²⁵Mg in the p1/2–s1/2–d5/2 shell model with a surface delta force, spin 7/2

²⁵Mg is modelled as six protons and seven neutrons outside an inert ¹²C core, in the finite basis of the orbits 0p1/2, 1s1/2 and 0d5/2 at ε = 0, 3.1 and 3.9 MeV. They interact only through the surface delta force −4πA δ(Ω₁₂), with all radial integrals set to 1 and A = 0.8 MeV for pairs of isospin 0 and 1.2 MeV for isospin 1. Bound E, the lowest of the 578 levels with spin I = 7/2 and either parity.

Bounds are rounded outwards (lower ones down, upper ones up). Gaps come from the printed numbers, and each set of other percentages is rounded to sum to 100%.

Diagonal elements of the interaction V, in MeV:
p1/2–p1/2, J = 0, 1: −1.20, −0.80
p1/2–s1/2, J = 0, 1: −1.60, −1.07 (T = 0) and 0, −0.80 (T = 1)
p1/2–d5/2, J = 2, 3: −1.60, −0.91 (T = 0) and 0, −1.03 (T = 1)
s1/2–s1/2, J = 0, 1: −1.20, −0.80
s1/2–d5/2, J = 2, 3: −0.64, −1.60 (T = 0) and −1.44, 0 (T = 1)
d5/2–d5/2, J = 0…5: −3.60, −1.30, −0.82, −0.73, −0.34, −1.14
Between J = 0 pairs in p1/2, s1/2, d5/2, V ≈ [−1.20, −1.20, −2.08; −1.20, −1.20, −2.08; −2.08, −2.08, −3.60].

Average over all determinants of protons (p1/2)² (s1/2)² (d5/2)², neutrons (p1/2)² (s1/2)² (d5/2)³. Pair counts times means of the unrounded V, isospin 0 then 1, are 3·(−0.800) + 3·(−1.200) for p1/2–p1/2, 4·(−1.200) + 12·(−0.600) for p1/2–s1/2, 5·(−1.200) + 15·(−0.600) for p1/2–d5/2, 3·(−0.800) + 3·(−1.200) for s1/2–s1/2, 5·(−1.200) + 15·(−0.600) for s1/2–d5/2 and 3.5·(−1.029) + 6.5·(−0.720) for d5/2–d5/2. With Σε = 31.9, this centroid, taken without regard to spin, is −30.38.

H is the sum over 78 pairs of V + (ε₁ + ε₂)/12, whose lowest eigenvalues, with their (J, T), are at least −5.518 (0⁺, 1), −1.883 (1⁺, 0), −1.710 (3⁺, 0) and −1.656 (2⁺, 1). So E ≥ 78·(−5.518) ≥ −430.41. By Sasaki's bound one pair state holds at most (13 − 1)/2 = 6 pairs, so filling the multiplets gives E ≥ 18·(−5.518) + 18·(−1.883) + 42·(−1.710) ≥ −205.04.

Minimizing ⟨H⟩ over two-body density matrices that obey necessary conditions gives a lower bound. Coupled to good angular momentum, the matrix has 30 entries, with ⟨I²⟩ = 63/4 (which fixes the spin only on average) and ⟨T²⟩ ≥ 3/4. D, Q and G require ⟨O†O⟩ ≥ 0 for O = aa, a†a† and a†a, and T1 and T2 require ⟨O†O + OO†⟩ ≥ 0 for a†a†a† and a†a†a, in blocks labelled by the rank, parity and isospin of O. Where a row's optimum clearly violates a block not yet imposed, one is named.
conditions | blocks, largest size | E ≥ | gap | violated eigenvalue | time
D | 16, 3 | −288.37 | 2645% | G(1⁺, 0): −9.9 | 10 ms
DQ | 32, 3 | −95.80 | 596% | G(1⁺, 0): −1.9 | 20 ms
DG | 36, 3 | −50.98 | 119% | Q(3⁺, 0): −0.17 | 20 ms
DQG | 52, 3 | −48.93 | 97% | T2(3/2⁺, 1/2): −0.19 | 30 ms
+T1 | 75, 8 | −47.45 | 82% | T2(3/2⁺, 1/2): −0.16 | 50 ms
+T2 | 102, 24 | −43.30 | 37% | – | 0.1 s
From above, diagonalization in the better parity sector (879 states, 0.1 s) gives −39.78. So −43.30 ≤ E ≤ −39.78 MeV, with the lower bound from the +T2 row, whose own certificate isn't printed. Gaps to that upper bound are shares of 9.40 MeV, the trial state's gain below the centroid.

In the trial state, the DQG certificate's squares make up its gap of 9.15 MeV (G 75%, Q 25%). Of its 20 G blocks, these matter most. Listed, from unrounded values, are the lowest eigenvalue at the DQ optimum, the MeV lost if the block is dropped, its squares' value in the trial state, and the main transitions in its leading square.
block | eigenvalue | loss | value | transitions
(3⁺, 0) | −1.14 | 4.2 | 2.22 | 37% d5/2→s1/2, 32% d5/2→d5/2, 31% s1/2→d5/2
(1⁺, 0) | −1.89 | 1.3 | 1.01 | 63% p1/2→p1/2, 28% d5/2→d5/2, 9% s1/2→s1/2
(1⁺, 1) | −0.84 | 1.0 | 1.17 | 59% d5/2→d5/2, 23% s1/2→s1/2, 18% p1/2→p1/2
(3⁺, 1) | −0.13 | 0.91 | 1.62 | 46% d5/2→d5/2, 30% d5/2→s1/2, 24% s1/2→d5/2
(3⁻, 0) | −0.92 | 0.70 | 0.32 | 82% d5/2→p1/2, 18% p1/2→d5/2
(1⁻, 0) | −1.54 | 0.21 | 0.25 | 85% s1/2→p1/2, 15% p1/2→s1/2
(2⁻, 0) | −0.92 | 0.21 | 0.16 | 89% d5/2→p1/2, 11% p1/2→d5/2
(0⁻, 1) | −0.30 | 0.078 | 0.10 | 89% s1/2→p1/2, 11% p1/2→s1/2

The orbits' occupations (uncertified), and the number of pairs in the fullest J = 0 isotriplet:
optimum | p1/2 | s1/2 | d5/2 | pairs
DQ | 2.99 | 2.49 | 7.52 | 14.54
DQG | 3.66 | 2.49 | 6.85 | 3.79
+T1 | 3.27 | 2.71 | 7.02 | 3.84
+T2 | 3.73 | 2.94 | 6.33 | 3.24
diagonalization | 3.85 | 2.49 | 6.65 | 2.94

The lowest level of each of these spins, with the same H, has these two lower bounds and upper bound:
I | DQG | +T2 | E ≤
1/2 | −50.07 | −45.48 | −41.17
3/2 | −49.87 | −45.08 | −41.84
5/2 | −49.51 | −44.36 | −41.85
7/2 | −48.93 | −43.30 | −39.78
9/2 | −48.13 | −41.90 | −38.70
11/2 | −47.12 | −40.13 | −36.23
13/2 | −45.84 | −37.89 | −35.37
These figures can't order I = 1/2, 3/2, 7/2 or 9/2 against I = 5/2. Above the I = 5/2 level, I = 11/2 lies at 1.72 to 8.13 and I = 13/2 lies at 3.96 to 8.99 MeV. A mixture of the I = 5/2 and 13/2 trial states has the same ⟨I²⟩ as I = 7/2 and an energy of at most −40.71, so no further positivity condition could lift that spin's bound above that energy.